Quantum bond vibrations in a C₁₄H₁₂ skeleton with two six-membered rings

In a Su–Schrieffer–Heeger model without Coulomb terms, 14 π electrons in all, each of spin ½, move on 14 carbon atoms, bonded along 1–2–3–4–5–6–7–8–3, 4–9–10–11–12–13–14–9. The one-electron matrix h has −t on each of the 15 bonds, and each t is the coordinate of its own untruncated oscillator, with the potential (t − 1)²/κ and the quantum ω. In units of an unstrained bond's hopping, κ = 0.4 and ω = 0.05. Enclose the ground energy E, counted from the free oscillators' zero-point energy.

Bounds are rounded outwards (lower ones down, upper ones up), and both terms of a bond's energy are rounded so as to lower it. The tables' gaps come from the printed numbers.

At t = 1, det(x + h) = (x − 1)(x + 1)(x² − 2)(x¹⁰ − 12x⁸ + 48x⁶ − 75x⁴ + 44x² − 8). The occupied Hückel levels are −2.341, −1.951, −1.414, −1.309, −1.000, −0.815, −0.581, which before rounding give −18.821. A Lewis structure that doubles 1–2, 3–8, 4–5, 6–7, 9–14, 10–11, 12–13, at t = 1.4, gives E ≤ −7·2.4 = −16.8.

At any geometry the electrons' energy is at least −tr|X|, with X = h − μ, and tr|X| ≤ tr(A + XA⁻¹X)/2 for every matrix A > 0. That is quadratic in the t's, so H lies above a set of softened harmonic oscillators. For μ = 0 and a diagonal A, each atom adds −A/2. A bond gains −ct², with c the mean of 1/A on its two atoms, and its ground energy is −c/(1 − κc) + (ω/2)(√(1 − κc) − 1).
A = 1.9, as in McClelland's bound, gives E ≥ −14·0.95 − 15(0.6667 + 0.0028) = −23.3425. Better, take A = 1.4 on the one atom with one bond, 1.8 on the ten atoms with two bonds and 2.2 on the three atoms with three bonds:
one bond of type 1–2: c = 40/63, 1 − κc = 47/63, energy −0.8511 − 0.0035
seven bonds of type 2–2: c = 5/9, 1 − κc = 7/9, energy −0.7143 − 0.003
five bonds of type 2–3: c = 50/99, 1 − κc = 79/99, energy −0.633 − 0.0027
two bonds of type 3–3: c = 5/11, 1 − κc = 9/11, energy −0.5556 − 0.0024
So E ≥ −(1·1.4 + 10·1.8 + 3·2.2)/2 − 1·0.8546 − 7·0.7173 − 5·0.6357 − 2·0.558 = −23.1702.

From above, relaxing the bonds to t = 1 + κp, with p the bond order, moves the levels to −2.88, −2.46, −1.79, −1.62, −1.27, −1.06, −0.79, at an elastic cost of 2.457. From the unrounded levels, that determinant gives E ≤ −21.269, and mixing in states with one phonon and one electron–hole pair gives E ≤ −21.284 (30 ms). The unrounded levels' HOMO–LUMO gap goes from 1.162 to 1.579. The tables give upper minus lower bound relative to the upper bound's gain over Hückel, here 2.463. The choice A = |X|, with μ at the Fermi level, makes the inequality exact at one geometry. At the relaxed one its diagonal is 1.27, 1.70, 1.93, 1.91, 1.65, 1.67, 1.68, 1.64, 1.96, 1.64, 1.69, 1.67, 1.69, 1.64. The first two rows are worked above, and each later bound is a separate certificate with a full matrix A.
A | E ≥ | gap
a number | −23.3425 | 84%
by number of bonds | −23.1702 | 77%
|X| with every t ≈ 1.25 | −21.360 | 3.1%
|X| at the relaxed geometry | −21.327 | 1.7%
optimized (8 ms) | −21.326 | 1.7%

At the relaxed geometry the comparison potential touches the true one and is convex, so for classical nuclei that geometry is the global minimum (to 10⁻⁶ in energy). The optimized A leaves frequencies of 0.80, 0.81, 0.82, 0.82, 0.83, 0.84, 0.84, 0.85, 0.85, 0.87, 0.87, 0.88, 0.88, 0.89, 0.90 times ω. Against the determinant it loses 0.057, 0.23% of that in the potential's minimum and 99.77% in zero-point energy, while the phonon admixture gains 0.015. Uncertified:
bonds | Hückel p | relaxed t | mean t in the lower bound
1–2 | 0.90 | 1.37 | 1.37
2–3 | 0.42 | 1.15 | 1.15
3–4 | 0.56 | 1.23 | 1.23
3–8, 9–10, 9–14 | 0.61 | 1.25 | 1.25
4–5 | 0.63 | 1.25 | 1.25
4–9 | 0.38 | 1.14 | 1.14
5–6 | 0.67 | 1.27 | 1.27
6–7 | 0.65 | 1.26 | 1.26
7–8, 10–11, 13–14 | 0.68 | 1.27 | 1.27
11–12, 12–13 | 0.66 | 1.26 | 1.26

one change | range of relaxed t | E ≥, relaxed A | E ≥, optimized A | E ≤ | gap
ω = 0.03 | as above | −21.304 | −21.304 | −21.278 | 1.1%
ω = 0.3 | as above | −21.608 | −21.604 | −21.348 | 10%
ω = 0.5 | as above | −21.834 | −21.821 | −21.391 | 17%
ω = 1 | as above | −22.397 | −22.350 | −21.478 | 33%
κ = 0.1 | 1.04 to 1.09 | −19.448 | −19.448 | −19.435 | 2.1%
κ = 0.2 | 1.07 to 1.18 | −20.074 | −20.074 | −20.051 | 1.9%
κ = 0.3 | 1.11 to 1.28 | −20.700 | −20.700 | −20.667 | 1.8%
κ = 1.2 | 1.36 to 2.14 | −26.340 | −26.340 | −26.238 | 1.4%
κ = 1.5 | 1.43 to 2.44 | −28.224 | −28.223 | −28.104 | 1.3%